A four-state model of the occupation of 12a′ in trimethylamine, bounded by hand

Trimethylamine, C₃H₉N, has the SMILES CN(C)C, whose order numbers its heavy atoms. The conformer taken has these (x, y, z) in Å and their images under x → −x: C1 (1.20, 0.04, −0.69), N2 (0, 0.47, 0), C4 (0, 0.04, 1.39), H on C1 (1.20, 0.43, −1.72), H on C1 (2.09, 0.43, −0.18), H on C1 (1.30, −1.06, −0.75), H on C4 (0, −1.06, 1.50), H on C4 (0.89, 0.43, 1.90). Take the Coulomb Hamiltonian Ĥ of 8 electrons (26 more are frozen) in 7 orbitals: 5a″² 6a″² 10a′² 11a′² of Hartree–Fock (RHF) in cc-pVDZ, and the span of their 3 most occupied MP2 natural virtuals. A is the occupation of 12a′, the number of electrons in that orbital.

Keep only the RHF determinant Φ and the normalized parts 11a′² → 13a′² of ĤΦ, 10a′ 11a′ → 12a′ 13a′ of ĤΦ and 6a″ 11a′ → 7a″ 13a′ of ĤΦ. In that order, rounding defines a finite model. With rows separated by semicolons, the energy above Φ's, in 0.01 Eh, is
H = [0, 11, 9, 9; 11, 177, 9, 9; 9, 9, 191, 4; 9, 9, 4, 191],
and A = 0.01B, with
B = [0, 0, 0, 0; 0, 0, 0, 0; 0, 0, 100, 0; 0, 0, 0, 0].
Enclose ⟨B⟩ in the lowest eigenvector ψ of H, whose eigenvalue is E₀. Bounds are rounded outwards.

The bounds on s² and 2sΔ, and the second proof's energy U, are rounded up before they are used. Widths and the percentage come from the printed numbers.

Without its first row and column, H has Gershgorin discs that start at 177 − 9 − 9 = 159, 191 − 9 − 4 = 178 and 191 − 9 − 4 = 178. By interlacing, its second eigenvalue is at least β = 159. The discs of B give 0 ≤ B ≤ 100. A trial vector with mean energy U and variance σ² is within an angle of ψ whose sine s obeys s² ≤ σ²/(σ² + (β − U)²). If B has mean b and variance Δ² in it, splitting ψ along and across it gives b − 2sΔ − s²(b − 0) ≤ ⟨B⟩ ≤ b + 2sΔ + s²(100 − b).

Φ itself has U = b = 0, σ² = 11² + 9² + 9² = 283 and Δ² = 0. So s² ≤ 283/(283 + 159²) ≈ 0.0111, 2sΔ ≤ 0, and ⟨B⟩ lies in [0.0, 1.2].

First-order perturbation theory gives (1, −11/177, −9/191, −9/191), and 20 times that rounds to v = (20, −1, −1, −1). Then v·v = 403, Hv = (−29, 25, −24, −24) and Bv = (0, 0, −100, 0), so U = −557/403 ≈ −1.38213, σ² = 2618/403 − U² ≈ 4.5860, b = 100/403 ≈ 0.248 and Δ² = 10000/403 − b² ≈ 24.75. So s² ≤ 4.5860/(4.5860 + 160.382²) ≈ 0.000179, 2sΔ ≤ 0.134, and ⟨B⟩ lies in [0.11, 0.40].

Correcting each entry but the first by its residual over H_ii − U gives (20, −1 − 23.6/178.4, −1 + 25.4/192.4, −1 + 25.4/192.4), and 5 times that rounds to v = (100, −6, −4, −4). Then v·v = 10068, Hv = (−138, −34, 66, 66) and Bv = (0, 0, −400, 0), so U = −14124/10068 ≈ −1.402861, σ² = 28912/10068 − U² ≈ 0.90365, b = 1600/10068 ≈ 0.159 and Δ² = 160000/10068 − b² ≈ 15.87. So s² ≤ 0.90365/(0.90365 + 160.403²) ≈ 3.52×10⁻⁵, 2sΔ ≤ 0.0473, and ⟨B⟩ lies in [0.111, 0.210].

A second proof needs no gap. If H + λB − L is positive, its mean in ψ gives λ⟨B⟩ ≥ L − E₀ ≥ L − U, with U = −1.4028 from the last v. Each L is just under the lowest eigenvalue of H + λB, found numerically, at the best of 12 round λ of each sign. For λ = 0.2 and L = −1.3743 that matrix is [1.3743, 11, 9, 9; 11, 178.3743, 9, 9; 9, 9, 212.3743, 4; 9, 9, 4, 192.3743]. Eliminating from the last row up, exactly but shown rounded, leaves [0.95325, 10.57895, 8.81286; 10.57895, 177.95325, 8.81286; 8.81286, 8.81286, 212.29113], then [0.5874, 10.2131; 10.2131, 177.5874], and finally 0.5874 − 10.2131²/177.5874 ≈ 4×10⁻⁵. All pivots are positive, so ⟨B⟩ ≥ (−1.3743 + 1.4028)/0.2 = 0.1425.

For λ = −0.2 and L = −1.4493 that matrix is [1.4493, 11, 9, 9; 11, 178.4493, 9, 9; 9, 9, 172.4493, 4; 9, 9, 4, 192.4493]. Eliminating from the last row up, exactly but shown rounded, leaves [1.02841, 10.57911, 8.81294; 10.57911, 178.02841, 8.81294; 8.81294, 8.81294, 172.36616], then [0.57781, 10.12851; 10.12851, 177.57781], and finally 0.57781 − 10.12851²/177.57781 ≈ 0.0001. All pivots are positive, so ⟨B⟩ ≤ (−1.4493 + 1.4028)/(−0.2) = 0.2325.

The two intervals are about equally wide. Together they put ⟨B⟩ in [0.1425, 0.21], and this model's ⟨A⟩ in [0.001425, 0.0021]. Diagonalization (uncertified) gives E₀ = −1.4078, a second eigenvalue of 170.5 against β = 159, and ⟨B⟩ = 0.185, of whose size the width is 36%. With all ¹A′ states of these orbitals, ⟨A⟩ would be 0.005; the bounds cover neither the truncation nor the rounding.